# Squares built from the electrons' equations of motion: the out-of-plane π electrons of acrylonitrile with its C1–C2 bond stretched to 1.70 Å

Acrylonitrile (C₃H₃N, SMILES C=CC#N, with its heavy atoms numbered from the left), with its C1–C2 bond stretched from 1.33 to 1.70 Å. Bond lengths in Å: C3–N 1.15. We keep 4 electrons in 4 atom-centred combinations of RHF/cc-pVDZ orbitals, and freeze the other 24. They are 1 = p(C1), 2 = p(C2), 3 = p(C3), 4 = p(N). Only the Coulomb integrals (pp|qq) are kept, and the mean field of the others is included in h.

H = Σ h_pq E_pq + ½ Σ (pq|rs) (E_pq E_rs − δ_qr E_ps), where E_pq = a†_p↑ a_q↑ + a†_p↓ a_q↓. It is defined by these rounded integrals, in units of 5 millihartree, with h_pq = h_qp and (pq|rs) = (qp|rs) = (rs|pq). Any others are zero.
h11 = −197, h22 = −243, h33 = −258, h44 = −246, h12 = −17, h13 = 1, h14 = 1, h23 = −28, h24 = 8, h34 = −41
(11|11) = 116, (11|22) = 57, (11|33) = 37, (11|44) = 28, (22|22) = 119, (22|33) = 63, (22|44) = 39, (33|33) = 130, (33|44) = 78, (44|44) = 149

Proved bounds are rounded outwards, and the gaps between them come from the printed numbers. Means, estimates and other approximate numbers below are rounded one at a time, so a list of them can miss its exact total in the last digit, and one that shows as zero may just be small. The bounds and gains that are used to compare choices come from unrounded coefficients, so a proof with rounded ones can differ from them. Choices that are combined are tuned again together, so their gains do not simply add.

The aim is to bound the lowest energy E of 4 electrons from below, with one pair of squares for each spin orbital. Write a1 = a_1↑, s1↓ = 2 a†_1↓ a_1↓ − 1, z1 = E_11 − 1, T12 = E_12 + E_21 and |A|² = A†A. In these terms,
H = −642 − 17 z1 − 24.5 z2 − 15 z3 − 26.5 z4 − 17 T12 + T13 + T14 − 28 T23 + 8 T24 − 41 T34 + 58 z1² + 59.5 z2² + 65 z3² + 74.5 z4² + 57 z1 z2 + 37 z1 z3 + 28 z1 z4 + 63 z2 z3 + 39 z2 z4 + 78 z3 z4

## A trial state

For an upper bound use a Gutzwiller state ψ. Start from the determinant with these molecular orbitals, given as unnormalized combinations of orbitals 1 to 4:
two electrons in each of (−3, 2, 13, 20) and (20, 14, 4, −1)
Expand it in occupations of the original orbitals, and multiply each term by g_p for every doubly occupied p, with g = (0.25, 0.85, 0.95, 0.5).
Summing exactly over its determinants gives, after rounding,
⟨z⟩ ≈ (−0.09, 0.05, −0.05, 0.08), with the variances (0.19, 0.24, 0.35, 0.32)
⟨T12⟩ ≈ 1.46, ⟨T13⟩ ≈ 0.08, ⟨T14⟩ ≈ −0.46, ⟨T23⟩ ≈ 0.63, ⟨T24⟩ ≈ −0.10, ⟨T34⟩ ≈ 1.77
and E ≤ −723.86.

## The squares

The commutator [a_p, H] is a sum of hops h_pq a_q, plus a_p times the potential of the other electrons. Take an operator of that form, with adjustable coefficients:
B_p = (φ_p + Δ_p s_p↓) a_p + Σ f_pq a_q, with φ_p = v_p + Σ Λ_pq z_q, and both sums over q ≠ p.
If B_p were exactly [a_p, H − μN], and removing an electron from p and adding one to it each cost a sharp energy w, measured from the chemical potential μ, then w a_p + B_p and w a_p† − B_p† would both annihilate the ground state. Scaling w and B_p together only changes the weight of their squares, so our w needn't be that energy. So let G_p be (|w a_p + B_p|² + |w a_p† − B_p†|²)/4w, plus the same with the spins exchanged. Its terms with six fermion operators cancel, and expanding gives
G_p = w/2 + ½ Σ f_pq (1 − Λ_pq/2w) T_pq + Δ_p (2 z_p² − 1) + (1 + Δ_p/w) φ_p z_p + (Σ f_pq² + Δ_p² + φ_p²)/2w ≥ 0.
We allow an f_pq only where h_pq isn't zero. Then f_pq + f_qp ≈ 2 h_pq would pay for a whole hop, though it is usually best to pay for only part. Each Δ_p takes 2 Δ_p z_p² out of the repulsion, and the constant is least when w² ≈ Σ f_pq² + Δ_p² + v_p². Whatever hopping is left over can still be bounded by filling levels, and whatever repulsion is left over can be dropped, so long as it stays positive.

## Using only each orbital's own repulsion

Begin with every Λ = 0. For charges that add up to zero, the repulsion is at least about 23.2 Σ z², so equal Δ could be at most about 11.6. Tuning all the coefficients numerically, and keeping the best of five attempts after rounding, gives
w1 = 33.7, B1 = (7 + 24.3 s1↓) a1 − 22.3 a2 − 2.2 a3 + 6.3 a4
w2 = 5.9, B2 = (−0.8 + 3.1 s2↓) a2 − 3.9 a1 − 3.2 a3 + 0.5 a4
w3 = 54.7, B3 = (2.2 + 15 s3↓) a3 − 3.6 a1 − 29.2 a2 − 43.6 a4
w4 = 18.5, B4 = (−1.8 + 10.5 s4↓) a4 + 3.5 a1 + 1.5 a2 − 14.8 a3

Expanded and rounded, without the terms that round to zero, these give
G1 ≈ 10.1 + 12 z1 − 11.2 T12 − 1.1 T13 + 3.2 T14 + 48.6 z1²
G2 ≈ 2.9 − 1.2 z2 − 2 T12 − 1.6 T23 + 0.3 T24 + 6.2 z2²
G3 ≈ 39.7 + 2.8 z3 − 1.8 T13 − 14.6 T23 − 21.8 T34 + 30 z3²
G4 ≈ 8.1 − 2.8 z4 + 1.8 T14 + 0.8 T24 − 7.4 T34 + 21 z4²

What the unrounded G leave is
H − Σ G ≈ −702.8 − 29 z1 − 23.3 z2 − 17.8 z3 − 23.7 z4 − 3.9 T12 + 3.9 T13 − 3.9 T14 − 11.8 T23 + 7 T24 − 11.8 T34 + 9.4 z1² + 53.3 z2² + 35 z3² + 53.5 z4² + 57 z1 z2 + 37 z1 z3 + 28 z1 z4 + 63 z2 z3 + 39 z2 z4 + 78 z3 z4
Exact elimination shows that its quadratic part W(z), before rounding, is nonnegative for charges that add up to zero, so we can drop the square W(z − m), with the tuned centre m = (−0.29, 0.24, −0.08, 0.13), which has the same sum as z. With the unrounded coefficients, that leaves a constant of at least −644.89 and a matrix of terms in the E_pq whose eigenvalues, rounded down, are −25.17, −21.48, −21.35 and 10. Filling the lowest gives E ≥ −644.89 − 2·25.17 − 2·21.48 = −738.19.

The lower bound is at most 14.33 below the upper bound. Evaluating each nonnegative part in ψ shows where that slack lies.

| part | slack |
| --- | --- |
| G1 | 0.69 |
| G2 | 0.44 |
| G3 | 2.34 |
| G4 | 0.80 |
| the dropped square W(z − m) | 7.09 |
| the one-electron part, above its minimum | 2.97 |

## Adding the other orbitals' charges

The Δ are limited by the patterns of charges on which W nearly vanishes, and it is smallest on about (0.0, −0.4, 1.0, −0.6). These squares make each charge fluctuate, but say nothing about how different charges are correlated, so the bound acts as if they fluctuated together in the cheapest way. A term Λ_pq lets G_p limit the covariance of z_p and z_q, so it should help most where the covariance that the bound assumes is furthest from that in ψ. The table has every pair. The last column is the gain from allowing that pair's two Λ (computed, allowing several squares for each orbital, and not proved).

| pair | covariance that the bound assumes | in ψ | gain |
| --- | --- | --- | --- |
| 1–2 | −0.18 | −0.17 | 1.73 |
| 1–3 | 0.20 | −0.01 | 2.83 |
| 1–4 | −0.16 | −0.01 | 2.13 |
| 2–3 | −0.29 | −0.05 | 2.64 |
| 2–4 | 0.22 | −0.02 | 3.30 |
| 3–4 | −0.28 | −0.29 | 2.30 |

A pair can help with others though not alone, so we start from all those in the table, and leave out each in turn, smallest gain first, if 90% of their combined gain remains. With several squares still allowed, all the pairs in the table would together gain about 5.06, and 1–3, 2–3 and 2–4 alone give 4.78 of that. Tuning again as before, with just one G for each orbital, gives
w1 = 36.2, B1 = (6.9 + 26.7 s1↓ − 1.7 z3) a1 − 23.3 a2 − 2.1 a3 + 6.5 a4
w2 = 9.6, B2 = (−0.3 + 3.3 s2↓ − 21.1 z3 − 25.3 z4) a2 − 6.2 a1 − 10.5 a3 + 1.8 a4
w3 = 80.5, B3 = (5.2 + 29 s3↓ + 49.2 z1 + 53.4 z2) a3 − 3.2 a1 − 28 a2 − 64.3 a4
w4 = 2, B4 = (−0.2 + 1.1 s4↓ − 0.4 z2) a4 + 0.4 a1 + 0.2 a2 − 1.6 a3

Expanded and rounded, without the terms that round to zero, these give
G1 ≈ 10 + 12 z1 − 0.3 z3 − 11.7 T12 − 1.1 T13 + 3.3 T14 + 53.4 z1² − 3 z1 z3
G2 ≈ 10 − 0.4 z2 + 0.7 z3 + 0.8 z4 − 3.1 T12 − 11 T23 + 2.1 T24 + 6.6 z2² + 23.2 z3² + 33.3 z4² − 28.4 z2 z3 − 34 z2 z4 + 55.6 z3 z4
G3 ≈ 47.3 + 3.2 z1 + 3.4 z2 + 7.1 z3 − 1.1 T13 − 9.4 T23 − 32.2 T34 + 15 z1² + 17.7 z2² + 58 z3² + 32.6 z1 z2 + 66.9 z1 z3 + 72.6 z2 z3
G4 ≈ 0.9 − 0.3 z4 + 0.2 T14 + 0.1 T24 − 0.8 T34 + 2.2 z4² − 0.6 z2 z4

What the unrounded G leave is
H − Σ G ≈ −710.2 − 32.2 z1 − 27.6 z2 − 22.4 z3 − 27 z4 − 2.3 T12 + 3.2 T13 − 2.5 T14 − 7.6 T23 + 5.8 T24 − 8.1 T34 − 10.4 z1² + 35.1 z2² − 16.2 z3² + 39 z4² + 24.4 z1 z2 − 27 z1 z3 + 28 z1 z4 + 18.7 z2 z3 + 73.6 z2 z4 + 22.4 z3 z4
Exact elimination shows that its quadratic part W(z), before rounding, is nonnegative for charges that add up to zero, so we can drop the square W(z − m), with the tuned centre m = (0.07, −0.02, −0.08, 0.03), which has the same sum as z. With the unrounded coefficients, that leaves a constant of at least −605.15 and a matrix of terms in the E_pq whose eigenvalues, rounded down, are −32.13, −32.03, −32.03 and −8.88. Filling the lowest gives E ≥ −605.15 − 2·32.13 − 2·32.03 = −733.47.

The lower bound is at most 9.61 below the upper bound. Evaluating each nonnegative part in ψ shows where that slack lies.

| part | slack |
| --- | --- |
| G1 | 0.86 |
| G2 | 4.72 |
| G3 | 1.77 |
| G4 | 0.10 |
| the dropped square W(z − m) | 0.19 |
| the one-electron part, above its minimum | 1.97 |

## Result

So −733.47 ≤ E ≤ −723.86 is proved for this Hamiltonian. The window is 9.61 wide (about 48 millihartree). Diagonalizing in floating point gives E ≈ −724.38, which isn't part of the proof.

# The same method for the out-of-plane π electrons of acrylonitrile with its C1–C2 bond stretched to 2.80 Å

Acrylonitrile (C₃H₃N, SMILES C=CC#N, with its heavy atoms numbered from the left), with its C1–C2 bond stretched from 1.33 to 2.80 Å. Bond lengths in Å: C3–N 1.15. We keep 4 electrons in 4 atom-centred combinations of RHF/cc-pVDZ orbitals, and freeze the other 24. They are 1 = p(C1), 2 = p(C2), 3 = p(C3), 4 = p(N). Only the Coulomb integrals (pp|qq) are kept, and the mean field of the others is included in h.

H = Σ h_pq E_pq + ½ Σ (pq|rs) (E_pq E_rs − δ_qr E_ps), where E_pq = a†_p↑ a_q↑ + a†_p↓ a_q↓. It is defined by these rounded integrals, in units of 5 millihartree, with h_pq = h_qp and (pq|rs) = (qp|rs) = (rs|pq). Any others are zero.
h11 = −171, h22 = −220, h33 = −247, h44 = −239, h12 = −4, h14 = 1, h23 = −28, h24 = 8, h34 = −42
(11|11) = 110, (11|22) = 37, (11|33) = 28, (11|44) = 23, (22|22) = 116, (22|33) = 63, (22|44) = 39, (33|33) = 130, (33|44) = 77, (44|44) = 149

The aim is to bound the lowest energy E of 4 electrons from below, with one pair of squares for each spin orbital. Write a1 = a_1↑, s1↓ = 2 a†_1↓ a_1↓ − 1, z1 = E_11 − 1, T12 = E_12 + E_21 and |A|² = A†A. In these terms,
H = −610 − 28 z1 − 23 z2 − 14 z3 − 25.5 z4 − 4 T12 + T14 − 28 T23 + 8 T24 − 42 T34 + 55 z1² + 58 z2² + 65 z3² + 74.5 z4² + 37 z1 z2 + 28 z1 z3 + 23 z1 z4 + 63 z2 z3 + 39 z2 z4 + 77 z3 z4

## A trial state

For an upper bound use a Gutzwiller state ψ. Start from the determinant with these molecular orbitals, given as unnormalized combinations of orbitals 1 to 4:
two electrons in each of (−5, 8, 14, 20) and (10, 4, 2, 1)
Expand it in occupations of the original orbitals, and multiply each term by g_p for every doubly occupied p, with g = (0.05, 0.45, 1, 0.5).
Summing exactly over its determinants gives, after rounding,
⟨z⟩ ≈ (0.00, −0.03, −0.04, 0.07), with the variances (0.03, 0.13, 0.37, 0.31)
⟨T12⟩ ≈ 0.57, ⟨T14⟩ ≈ −0.32, ⟨T23⟩ ≈ 0.80, ⟨T24⟩ ≈ −0.03, ⟨T34⟩ ≈ 1.70
and E ≤ −679.39.

## Using only each orbital's own repulsion

Begin with every Λ = 0. For charges that add up to zero, the repulsion is at least about 24.4 Σ z², so equal Δ could be at most about 12.2. Tuning all the coefficients numerically, and keeping the best of five attempts after rounding, gives
w1 = 5.3, B1 = (0.2 + 5.1 s1↓) a1 − 1.7 a2 + 0.3 a4
w2 = 19.5, B2 = (0.2 + 14.6 s2↓) a2 − 6 a1 − 11.4 a3 + 0.8 a4
w3 = 43.9, B3 = (1.3 + 8.4 s3↓) a3 − 25.7 a2 − 34.6 a4
w4 = 32.7, B4 = (−2.5 + 20 s4↓) a4 + 2 a1 + 1.3 a2 − 25.8 a3

Expanded and rounded, without the terms that round to zero, these give
G1 ≈ 0.3 + 0.4 z1 − 0.9 T12 + 0.2 T14 + 10.2 z1²
G2 ≈ 4.9 + 0.3 z2 − 3 T12 − 5.7 T23 + 0.4 T24 + 29.2 z2²
G3 ≈ 35.5 + 1.5 z3 − 12.9 T23 − 17.3 T34 + 16.8 z3²
G4 ≈ 12.8 − 4 z4 + T14 + 0.7 T24 − 12.9 T34 + 40 z4²

What the unrounded G leave is
H − Σ G ≈ −663.5 − 28.4 z1 − 23.3 z2 − 15.5 z3 − 21.5 z4 − 0.2 T12 − 0.2 T14 − 9.5 T23 + 7 T24 − 11.8 T34 + 44.8 z1² + 28.8 z2² + 48.2 z3² + 34.5 z4² + 37 z1 z2 + 28 z1 z3 + 23 z1 z4 + 63 z2 z3 + 39 z2 z4 + 77 z3 z4
Exact elimination shows that its quadratic part W(z), before rounding, is nonnegative for charges that add up to zero, so we can drop the square W(z − m), with the tuned centre m = (−0.01, −0.02, −0.01, 0.04), which has the same sum as z. With the unrounded coefficients, that leaves a constant of at least −574.77 and a matrix of terms in the E_pq whose eigenvalues, rounded down, are −30.18, −29.37, −29.36 and 0.1. Filling the lowest gives E ≥ −574.77 − 2·30.18 − 2·29.37 = −693.87.

The lower bound is at most 14.48 below the upper bound.

| part | slack |
| --- | --- |
| G1 | 0.07 |
| G2 | 2.36 |
| G3 | 1.91 |
| G4 | 3.05 |
| the dropped square W(z − m) | 4.81 |
| the one-electron part, above its minimum | 2.28 |

## Adding the other orbitals' charges

The Δ are limited by the patterns of charges on which W nearly vanishes, and it is smallest on about (0.3, −0.6, 1.0, −0.7). The table has every pair. The last column is the gain from allowing that pair's two Λ (computed, allowing several squares for each orbital, and not proved).

| pair | covariance that the bound assumes | in ψ | gain |
| --- | --- | --- | --- |
| 1–2 | −0.06 | −0.02 | 1.40 |
| 1–3 | 0.10 | −0.01 | 1.91 |
| 1–4 | −0.07 | −0.01 | 1.43 |
| 2–3 | −0.23 | −0.08 | 2.05 |
| 2–4 | 0.16 | −0.03 | 2.90 |
| 3–4 | −0.28 | −0.28 | 2.47 |

A pair can help with others though not alone, so we start from all those in the table, and leave out each in turn, smallest gain first, if 90% of their combined gain remains. With several squares still allowed, all the pairs in the table would together gain about 3.67, and 2–4 and 3–4 alone give 3.57 of that. Tuning again as before, with just one G for each orbital, gives
w1 = 12.9, B1 = (0.3 + 12.4 s1↓) a1 − 3.7 a2 + 0.8 a4
w2 = 14.9, B2 = (0.4 + 11.7 s2↓ − 3.2 z4) a2 − 4.3 a1 − 8.2 a3 + a4
w3 = 58.2, B3 = (2.2 + 15.9 s3↓ + 3.9 z4) a3 − 32 a2 − 44.5 a4
w4 = 18.7, B4 = (−1.8 + 10.8 s4↓ − 15.9 z2 − 5.8 z3) a4 + 1.2 a1 + 1.6 a2 − 17.5 a3

Expanded and rounded, without the terms that round to zero, these give
G1 ≈ 0.6 + 0.6 z1 − 1.9 T12 + 0.4 T14 + 24.8 z1²
G2 ≈ 3.3 + 0.7 z2 − 0.1 z4 − 2.2 T12 − 4.1 T23 + 0.6 T24 + 23.4 z2² + 0.3 z4² − 5.7 z2 z4
G3 ≈ 41.2 + 2.8 z3 + 0.1 z4 − 16 T23 − 21.5 T34 + 31.8 z3² + 0.1 z4² + 5 z3 z4
G4 ≈ 10.1 + 1.5 z2 + 0.6 z3 − 2.8 z4 + 0.6 T14 + 1.1 T24 − 10.1 T34 + 6.8 z2² + 0.9 z3² + 21.6 z4² + 4.9 z2 z3 − 25.1 z2 z4 − 9.1 z3 z4

What the unrounded G leave is
H − Σ G ≈ −665.1 − 28.6 z1 − 25.2 z2 − 17.4 z3 − 22.7 z4 − 7.9 T23 + 6.3 T24 − 10.4 T34 + 30.2 z1² + 27.8 z2² + 32.3 z3² + 52.4 z4² + 37 z1 z2 + 28 z1 z3 + 23 z1 z4 + 58.1 z2 z3 + 69.8 z2 z4 + 81.2 z3 z4
Exact elimination shows that its quadratic part W(z), before rounding, is nonnegative for charges that add up to zero, so we can drop the square W(z − m), with the tuned centre m = (0.03, 0.1, −0.38, 0.25), which has the same sum as z. With the unrounded coefficients, that leaves a constant of at least −579.34 and a matrix of terms in the E_pq whose eigenvalues, rounded down, are −27.99, −27.98, −27.97 and −1.88. Filling the lowest gives E ≥ −579.34 − 2·27.99 − 2·27.98 = −691.28.

The lower bound is at most 11.89 below the upper bound.

| part | slack |
| --- | --- |
| G1 | 0.14 |
| G2 | 2.01 |
| G3 | 2.04 |
| G4 | 3.43 |
| the dropped square W(z − m) | 2.41 |
| the one-electron part, above its minimum | 1.85 |
| rounding of the total and of the rows above | 0.01 |

## Result

So −691.28 ≤ E ≤ −679.39 is proved for this Hamiltonian. The window is 11.89 wide (about 59 millihartree). Diagonalizing in floating point gives E ≈ −679.95, which isn't part of the proof.